Supersymmetric fermions on a graph of six sites and twelve bonds

Spinless fermions may not occupy both ends of a bond, and the bonds are 1–2, 1–3, 1–4, 1–5, 2–5, 2–6, 3–4, 3–5, 3–6, 4–5, 4–6, 5–6. Pᵢ projects on the states with all neighbours of i empty, and H = Σᵢ λᵢ²Pᵢ + Σ λᵢλⱼ(Pᵢc†ᵢcⱼPⱼ + h.c.), the second sum over bonds. Find the lowest eigenvalue E₀, and the particle numbers N at which it occurs, for
  (a) λ = (3, 2, 1, 1, 3, 2)
  (b) λ = (1, 1, 1, 1, 3, 1)
  (c) λ = (3, 1, 1, 1, 1, 3)
  (d) λ = (1, 2, 2, 2, 1, 1)

(a) Q = Σ λᵢcᵢPᵢ has Q² = 0 and QQ† + Q†Q = H. So H ≥ 0, and Q pairs every state of positive energy with one of the other parity. Counting configurations by N gives Witten's index 1 − 6 + 3 = −2, so E₀ = 0. With kets listing the occupied sites, created in ascending order, Q|i⟩ = λᵢ|∅⟩ and
  Q|16⟩ = −2|1⟩ + 3|6⟩; Q|23⟩ = −|2⟩ + 2|3⟩; Q|24⟩ = −|2⟩ + 2|4⟩
On N = 1 to 2, Q has the ranks 1, 3, whatever the λ, as rescaling each ket by the product of its λᵢ shows. A sector has as many zero-energy states as configurations, minus the ranks of Q into it and out of it. At N = 1 the number of zero-energy states is 6 − 1 − 3 = 2, such as −2|2⟩ − |3⟩ − |4⟩ + 2|5⟩. On that state Q gives the coefficients −4 − 1 − 1 + 6 on |∅⟩, and Q† gives 2 − 2 on |23⟩, 2 − 2 on |24⟩. All these sums vanish. So E₀ = 0, and it occurs only at N = 1.

(b) Now
  Q|16⟩ = −|1⟩ + |6⟩; Q|23⟩ = −|2⟩ + |3⟩; Q|24⟩ = −|2⟩ + |4⟩
On N = 1 to 2, Q has the ranks 1, 3. At N = 1 the number of zero-energy states is 6 − 1 − 3 = 2, such as −|2⟩ − |3⟩ − |4⟩ + |5⟩. On that state Q gives the coefficients −1 − 1 − 1 + 3 on |∅⟩, and Q† gives 1 − 1 on |23⟩, 1 − 1 on |24⟩. All these sums vanish. So E₀ = 0, and it occurs only at N = 1.

(c) Now
  Q|16⟩ = −3|1⟩ + 3|6⟩; Q|23⟩ = −|2⟩ + |3⟩; Q|24⟩ = −|2⟩ + |4⟩
On N = 1 to 2, Q has the ranks 1, 3. At N = 1 the number of zero-energy states is 6 − 1 − 3 = 2, such as −|2⟩ − |3⟩ − |4⟩ + 3|5⟩. On that state Q gives the coefficients −1 − 1 − 1 + 3 on |∅⟩, and Q† gives 1 − 1 on |23⟩, 1 − 1 on |24⟩. All these sums vanish. So E₀ = 0, and it occurs only at N = 1.

(d) Now
  Q|16⟩ = −|1⟩ + |6⟩; Q|23⟩ = −2|2⟩ + 2|3⟩; Q|24⟩ = −2|2⟩ + 2|4⟩
On N = 1 to 2, Q has the ranks 1, 3. At N = 1 the number of zero-energy states is 6 − 1 − 3 = 2, such as −|2⟩ − |3⟩ − |4⟩ + 6|5⟩. On that state Q gives the coefficients −2 − 2 − 2 + 6 on |∅⟩, and Q† gives 2 − 2 on |23⟩, 2 − 2 on |24⟩. All these sums vanish. So E₀ = 0, and it occurs only at N = 1.